Klein–Gordon levels of a spinless particle in a logarithmically softened charge, from both sides

In the continuum in two dimensions (ħ = c = 1, unit mass), (E − V)²ψ = (1 − ∇²)ψ with V = −0.2 ln(1 + 4/r). Bound the lowest positive E for m = 0, |m| = 1 and |m| = 2. Errors are relative to the binding energy 1 − E.

Bounds are rounded outwards (lower ones down, upper ones up). Errors come from the printed numbers.

In each sector, and for any φ(r), completing a square gives 1 − ∇² ≥ M = 1 + φ′ + (2|m| + 1)φ/r − φ². A solution needs (E − V)² ≥ M somewhere, and V ≤ 0, so E ≥ inf L with L = V + √M. From above, a trial energy E < 1 is at or above the level once ⟨(E − V)²⟩ ≥ 1 + ⟨p²⟩ in some state, so any reduced radial function u gives E ≤ ⟨V⟩ + √(1 + ⟨p²⟩ − ⟨V²⟩ + ⟨V⟩²). From a simple start, and with coefficients from convex optimization, each step adds the term that does best and can be rounded and proved in interval arithmetic, with near ties going to the shorter formula. A few of the others, picked by rank, are compared with it, using unrounded and uncertified optima. The tables give L at a few radii, the lower bound's error, and the time to round and prove it. Errors are measured from the middle of a validated node count's interval.

Take m = 0.
1. With φ = 0.4, M = 0.4/r + 0.84 and L ≥ 0.789, tightest at r ≈ 1.2.
2. Adding r/√(4 + r²) removes 81% of the error. That gain would be 96% as large with 1/(0.5 + r) and 55% with 1/(0.2 + r). With φ = 0.2 + 0.278r/√(4 + r²), M = 0.2/r + 0.96 + 0.556/√(4 + r²) − 0.1112r/√(4 + r²) − 0.077284r²/(4 + r²) − 0.278r²/(4 + r²)^(3/2) and L ≥ 0.8211, tightest at r ≈ 0.55 and 3.2.
3. Adding 1/(0.5 + r) removes 65% of the error. That gain would be 96% as large with r/(0.2 + r) and 13% with e^(−10r). With φ = 0.33 + 0.14r/√(4 + r²) − 0.138/(0.5 + r), φ′ + φ/r = 0.33/r + 0.14(8 + r²)/(4 + r²)^(3/2) − 0.276/(r(1 + 2r)²) and L ≥ 0.826, tightest at r ≈ 0.33 and 2.2.
4. Adding r/(100 + r²) removes 89% of the error. That gain would be 99.7% as large with r e^(−0.5r) and 58% with 1/(10 + r). With φ = 0.356 + 0.0794r/√(4 + r²) − 0.157/(0.5 + r) + 1.47r/(100 + r²), φ′ + φ/r = 0.356/r + 0.0794(8 + r²)/(4 + r²)^(3/2) − 0.314/(r(1 + 2r)²) + 294/(100 + r²)² and L ≥ 0.82831, tightest at r ≈ 0.87, 2.3 and 5.2.
A node count gives 0.828599 < E < 0.828600.
step | L(0.2) | L(0.84) | L(2) | L(3.8) | L(7) | error | time
1 | 1.076 | 0.797 | 0.800 | 0.828 | 0.857 | 23% | 10 ms
2 | 0.8822 | 0.8247 | 0.8244 | 0.8218 | 0.8322 | 4.4% | 60 ms
3 | 0.8274 | 0.8276 | 0.8262 | 0.8296 | 0.8416 | 1.5% | 0.1 s
4 | 0.82868 | 0.82832 | 0.82833 | 0.82838 | 0.82872 | 0.17% | 0.2 s
u = √r e^(−0.37r) has ⟨p²⟩ = 0.1369, ⟨V⟩ ≈ −0.22861 and ⟨V²⟩ ≈ 0.06505, so the root is about 1.06024 and E ≤ 0.8317 (1.8%). u = √r e^(−0.441√(r² + 1)) has ⟨p²⟩ ≈ 0.142344, ⟨V⟩ ≈ −0.234678 and ⟨V²⟩ ≈ 0.066446, so the root is about 1.063472 and E ≤ 0.82880 (0.12%). The Schrödinger level, near 0.83589 with its rest mass, is too high by about 4.3%.

Take |m| = 1. As V ≥ −0.8/r, N = ½ + √(1 − 0.64) ≈ 1.10000 gives E ≥ N/√(N² + 0.64) ≥ 0.808 (181%).
1. With φ = 0.3, M = 0.9/r + 0.91 and L ≥ 0.9263, tightest at r ≈ 4.6.
2. Adding r/(2 + r) removes 98% of the error. That gain would be 91% as large with r/√(25 + r²). With φ = 0.099 + 0.2638r/(2 + r), M = 0.297/r + 0.990199 + 1.0552/(2 + r) − 0.0522324r/(2 + r) − 0.2638r/(2 + r)² − 0.06959044r²/(2 + r)² and L ≥ 0.931531, tightest at r ≈ 3.4 and 9.2.
3. Adding r/√(1 + r²) removes 81% of the error. That gain would be 98% as large with r/(4 + r²). With φ = 0.064 + 0.2607r/(2 + r) + 0.03722r/√(1 + r²), φ′ + 3φ/r = 0.192/r + 0.2607(8 + 3r)/(2 + r)² + 0.03722(4 + 3r²)/(1 + r²)^(3/2) and L ≥ 0.931601, tightest at r ≈ 6.5.
A node count gives 0.9316178 < E < 0.9316179.
step | L(1) | L(3.4) | L(6) | L(9.6) | L(20) | error | time
1 | 1.0235 | 0.9283 | 0.9274 | 0.9322 | 0.9408 | 7.8% | 10 ms
2 | 0.93687 | 0.931531 | 0.931541 | 0.931534 | 0.931583 | 0.13% | 80 ms
3 | 0.931644 | 0.931616 | 0.931602 | 0.931619 | 0.931754 | 0.025% | 0.2 s
u = r^(3/2) e^(−0.29r) has ⟨p²⟩ = 0.0841, ⟨V⟩ ≈ −0.108115 and ⟨V²⟩ ≈ 0.013936, so the root is about 1.040122 and E ≤ 0.93201 (0.57%). u = r^(3/2) e^(−0.326√(r² + 6.25)) has ⟨p²⟩ ≈ 0.0860666, ⟨V⟩ ≈ −0.1095542 and ⟨V²⟩ ≈ 0.0139653, so the root is about 1.0412029 and E ≤ 0.931649 (0.046%).

Take |m| = 2. As V ≥ −0.8/r, N = ½ + √(4 − 0.64) ≈ 2.33303 gives E ≥ N/√(N² + 0.64) ≥ 0.9459 (53%).
1. With φ = 0.24, M = 1.2/r + 0.9424 and L ≥ 0.9633, tightest at r ≈ 11.
2. Adding 1/(2 + r) removes 99% of the error. That gain would be 96% as large with r/(4 + r²). With φ = 0.2627 − 0.4044/(2 + r), M = 1.3135/r + 0.93098871 − 2.022/(r(2 + r)) + 0.21247176/(2 + r) + 0.24086064/(2 + r)² and L ≥ 0.964626, tightest at r ≈ 3.0 and 12.
3. Adding r/√(25 + r²) removes 88% of the error. That gain would be 98% as large with r/(100 + r²). With φ = 0.2682 − 0.419/(2 + r) − 0.004827r/√(25 + r²), φ′ + 5φ/r = 1.341/r − 0.838(5 + 2r)/(r(2 + r)²) − 0.024135(30 + r²)/(25 + r²)^(3/2) and L ≥ 0.9646356, tightest at r ≈ 6.0 and 15.
A node count gives 0.96463685 < E < 0.96463686.
step | L(4) | L(7.7) | L(12) | L(18) | L(30) | error | time
1 | 0.9760 | 0.9643 | 0.9634 | 0.9644 | 0.9661 | 3.8% | 10 ms
2 | 0.964646 | 0.964642 | 0.964626 | 0.964639 | 0.964685 | 0.031% | 70 ms
3 | 0.9646412 | 0.9646362 | 0.9646359 | 0.9646361 | 0.9646423 | 0.0035% | 0.2 s
u = r^(5/2) e^(−0.23r) has ⟨p²⟩ = 0.0529, ⟨V⟩ ≈ −0.0611200 and ⟨V²⟩ ≈ 0.0043161, so the root is about 1.0258263 and E ≤ 0.964707 (0.20%). u = r^2.76 e^(−0.256r) has ⟨p²⟩ ≈ 0.05389888, ⟨V⟩ ≈ −0.06169809 and ⟨V²⟩ ≈ 0.00433898, so the root is about 1.02633647 and E ≤ 0.9646384 (0.0044%).

Without the node counts, the best bounds above put the steps from one of these levels to the next between 0.10280 and 0.10334, and between 0.032986 and 0.033038.